3 to 7 fermions held together by anharmonic springs in one dimension

N identical fermions move in the one-dimensional continuum at zero total momentum, with H = Σpᵢ²/2m + Σv(rᵢⱼ) over all pairs and v(r) = r² + r⁴. Units are ħ = m = 1. All have the same spin. Bound the bottom E of the spectrum for N = 3, 5, 6 and 7.

Bounds are rounded outwards (lower ones down, upper ones up), with each boson energy in the summary rounded up. Gaps come from the printed numbers.

Pairs. At zero total momentum H is the sum over pairs of ap² + v with a = 2/N (Hall–Post), so an even pair is above that operator's lowest even level, and an odd pair above its lowest odd one. Here every pair is odd.
Stars. H is also half the sum, over each choice of a central particle, of the others moving independently around it in ap² + v with a = 1/(N − 1) (Lévy-Leblond). They must fill its levels by Pauli's rule. Let Fₙ be the sum of the lowest n, and F′ₙ the same for particles that must vanish at the centre, which see each odd level twice. A spin state with n particles then contributes [(N − n)Fₙ + nF′ₙ₋₁]/2.
Upper bounds come from determinants of oscillator orbitals, the lowest being exp(−r²/2s). With Q quanta, their internal kinetic energy is (Q + (1/2)(N − 1))/2s, and their potential energy is a sum of Talmi integrals Iₖ, the means of v in the densities r²ᵏ exp(−r²/2s). As v is convex in r², any tangent α + λr² lies below it, and that solvable problem bounds E from the same side (envelope theory).

N = 3. At a = 2/3 the even and odd levels are at least 1.095 and 3.635. So E ≥ 3 × 3.635 ≥ 10.90. At a = 1/2 the lowest states are at or above 0.926, 3.057 and 5.639, so E ≥ 1.5 F′₂ = 1.5 × 6.114 ≥ 9.17. The determinant has Q = 3 and ⟨H⟩ = 2/s + (27/8)I₁ − (9/4)I₂ + (15/8)I₃. At s = 0.203, I₀, I₁, … ≈ 0.3266, 1.227, 2.457, 4.017, so ⟨H⟩ ≈ 9.852 + 6.145 and E ≤ 16.00. The tangent at r = 0.978 has α ≈ −0.9149 and λ ≈ 2.913, so E ≥ 3α + 4√(6λ) ≥ 13.97.

N = 5. At a = 2/5 the even and odd levels are at least 0.813 and 2.676. So E ≥ 10 × 2.676 ≥ 26.76. At a = 1/4 the lowest states are at or above 0.620, 2.025, 3.698, 5.557 and 7.568, so E ≥ 2.5 F′₄ = 2.5 × 15.164 ≥ 37.91. The determinant has Q = 10 and ⟨H⟩ = 6/s + ⟨V⟩. At s = 0.146, ⟨H⟩ ≈ 41.10 + 24.75 and E ≤ 65.85. The tangent at r = 1.04 has α ≈ −1.1699 and λ ≈ 3.1632, so E ≥ 10α + 12√(10λ) ≥ 55.79.

N = 6. At a = 1/3 the even and odd levels are at least 0.732 and 2.401. So E ≥ 15 × 2.401 ≥ 36.01. At a = 1/5 the lowest states are at or above 0.546, 1.777, 3.233, 4.848, 6.593 and 8.449, so E ≥ 3 F′₅ = 3 × 21.699 ≥ 65.09. The determinant has Q = 15 and ⟨H⟩ = 8.75/s + ⟨V⟩. At s = 0.13, ⟨H⟩ ≈ 67.31 + 40.27 and E ≤ 107.58. The tangent at r = 1.06 has α ≈ −1.262 and λ ≈ 3.247, so E ≥ 15α + 17.5√(12λ) ≥ 90.30.

N = 7. At a = 2/7 the even and odd levels are at least 0.670 and 2.191. So E ≥ 21 × 2.191 ≥ 46.01. At a = 1/6 the lowest states are at or above 0.493, 1.597, 2.898, 4.339, 5.893, 7.545 and 9.283, so E ≥ 3.5 F′₆ = 3.5 × 26.962 ≥ 94.36. The determinant has Q = 21 and ⟨H⟩ = 12/s + ⟨V⟩. At s = 0.118, ⟨H⟩ ≈ 101.695 + 60.761 and E ≤ 162.46. The tangent at r = 1.08 has α ≈ −1.3605 and λ ≈ 3.3328, so E ≥ 21α + 24√(14λ) ≥ 135.36.

Summary. The first bound puts every pair in the even level. The gap is between the best lower bound and the upper one, relative to the trial state's kinetic energy.
N | no Pauli rule | parity | stars | envelope | upper bound | gap
3 | 3.28 | 10.90 | 9.17 | 13.97 | 16.00 | 21% (envelope)
5 | 8.13 | 26.76 | 37.91 | 55.79 | 65.85 | 24% (envelope)
6 | 10.98 | 36.01 | 65.09 | 90.30 | 107.58 | 26% (envelope)
7 | 14.07 | 46.01 | 94.36 | 135.36 | 162.46 | 27% (envelope)
Subtracting the energy of a Gaussian state of as many bosons proves that antisymmetry costs at least 13.97 − 3.32 = 10.65 for N = 3, 55.79 − 8.19 = 47.60 for N = 5, 90.30 − 11.05 = 79.25 for N = 6 and 135.36 − 14.15 = 121.21 for N = 7.